Where the heavier nuclei go in HeH₃⁴⁺ as a piece of the triangular lattice

Sites 1–4 are fixed in the xy plane at (0,1), (1,0), (2,1) and (4,1), with x in units of 0.8 and y in units of 0.8√3. Arrangement I has He on 1; II has He on 2; III has He on 3; IV has He on 4. The other sites hold protons. An electron in ℝ³ has H = −½Δ − Σ Zᵢ/rᵢ in atomic units, Zᵢ being the 4 charges and rᵢ its distances to them. How do I, II, III and IV rank by the ground energy E, and by E + U with the nuclear repulsion U?

Bounds are rounded outwards (lower ones down, upper ones up). Differences and the percentage come from the printed bounds.

First, each one's point group, its repulsion, and the upper bound from an atomic orbital exp(−Zᵢrᵢ) on the best site:
I (Cs): U = 6/1.6 + 1/√7.68 + 2/3.2 is in [4.73584, 4.73585]. Site 1 feels the potential 2/1.6 + 1/3.2 ≈ 1.56, and gives E ≤ −3.55.
II (Cs): U = 6/1.6 + 2/√7.68 + 1/3.2 is in [4.78418, 4.78419]. Site 2 feels the potential 2/1.6 + 1/2.77 ≈ 1.61, and gives E ≤ −3.60.
III (Cs): U = 7/1.6 + 1/√7.68 + 1/3.2 is in [5.04834, 5.04835]. Site 3 feels the potential 3/1.6 ≈ 1.88, and gives E ≤ −3.86.
IV (Cs): U = 5/1.6 + 2/√7.68 + 2/3.2 is in [4.47168, 4.47169]. Site 4 feels the potential 1/1.6 + 1/2.77 + 1/3.2 ≈ 1.30, and gives E ≤ −3.29.

By Lieb's monotonicity theorem, E can't fall if none of the 6 distances shrinks. No matching of equal nuclei does that for any two of I, II, III and IV.

Write E = −k²/2. Relative to −½Δ + k²/2, each k/rᵢ has the eigenvalue 1/n on the nth shell of Sturmians (hydrogen orbitals with exponent k) about its site. Raising these to 1/(N+1) past shell N can only strengthen the attraction, and dropping them only weaken it, so finite matrices enclose E (Birman–Schwinger). The table has these enclosures, and how many of the 6 pairs they order.
N | I | II | III | IV | by E | by E+U | time
2 | [−4.57, −2.73] | [−4.57, −2.74] | [−4.60, −2.85] | [−4.54, −2.43] | 0 | 0 | 0.1 s
4 | [−3.86, −3.36] | [−3.87, −3.43] | [−4.02, −3.71] | [−3.65, −3.07] | 1 | 0 | 0.1 s
6 | [−3.73, −3.55] | [−3.76, −3.61] | [−3.943, −3.843] | [−3.48, −3.26] | 5 | 0 | 0.3 s
8 | [−3.690, −3.609] | [−3.727, −3.657] | [−3.923, −3.873] | [−3.43, −3.32] | 5 | 0 | 0.6 s
12 | [−3.671, −3.641] | [−3.710, −3.684] | [−3.910, −3.892] | [−3.400, −3.361] | 6 | 3 | 7.2 s

N = 12 leaves open I/II, I/IV, II/IV in E + U. The ground state is invariant under its point group, and the same shells give a floor ρ under the second invariant level. So an invariant Gaussian trial function with variance σ² has Temple's E ≥ ⟨H⟩ − σ²/(ρ − ⟨H⟩).
I: 328 functions (10 s) give E ≤ ⟨H⟩ ≤ −3.659013 and σ² ≤ 0.000134; with ρ = −2.62, E(I) ≥ −3.659013 − 0.000134/1.039013 ≥ −3.65915.
II: 328 functions (10 s) give E ≤ ⟨H⟩ ≤ −3.699684 and σ² ≤ 0.000128; with ρ = −2.6, E(II) ≥ −3.699684 − 0.000128/1.099684 ≥ −3.69981.
IV: 328 functions (9.0 s) give E ≤ ⟨H⟩ ≤ −3.384566 and σ² ≤ 0.000105; with ρ = −2.74, E(IV) ≥ −3.384566 − 0.000105/0.644566 ≥ −3.38473.

With the best bounds above, the differences in E are II − III in [0.192, 0.211], I − II in [0.04053, 0.04080] and IV − I in [0.27428, 0.27459]. So III < II < I < IV. The widest enclosure is 3.5% of the least difference between III and IV, 0.50727. The differences in E + U are II − I in [0.00753, 0.00782], IV − II in [0.00244, 0.00276] and III − IV in [0.051, 0.070]. So I < II < IV < III. I beats IV and II beats IV in spite of more repulsion.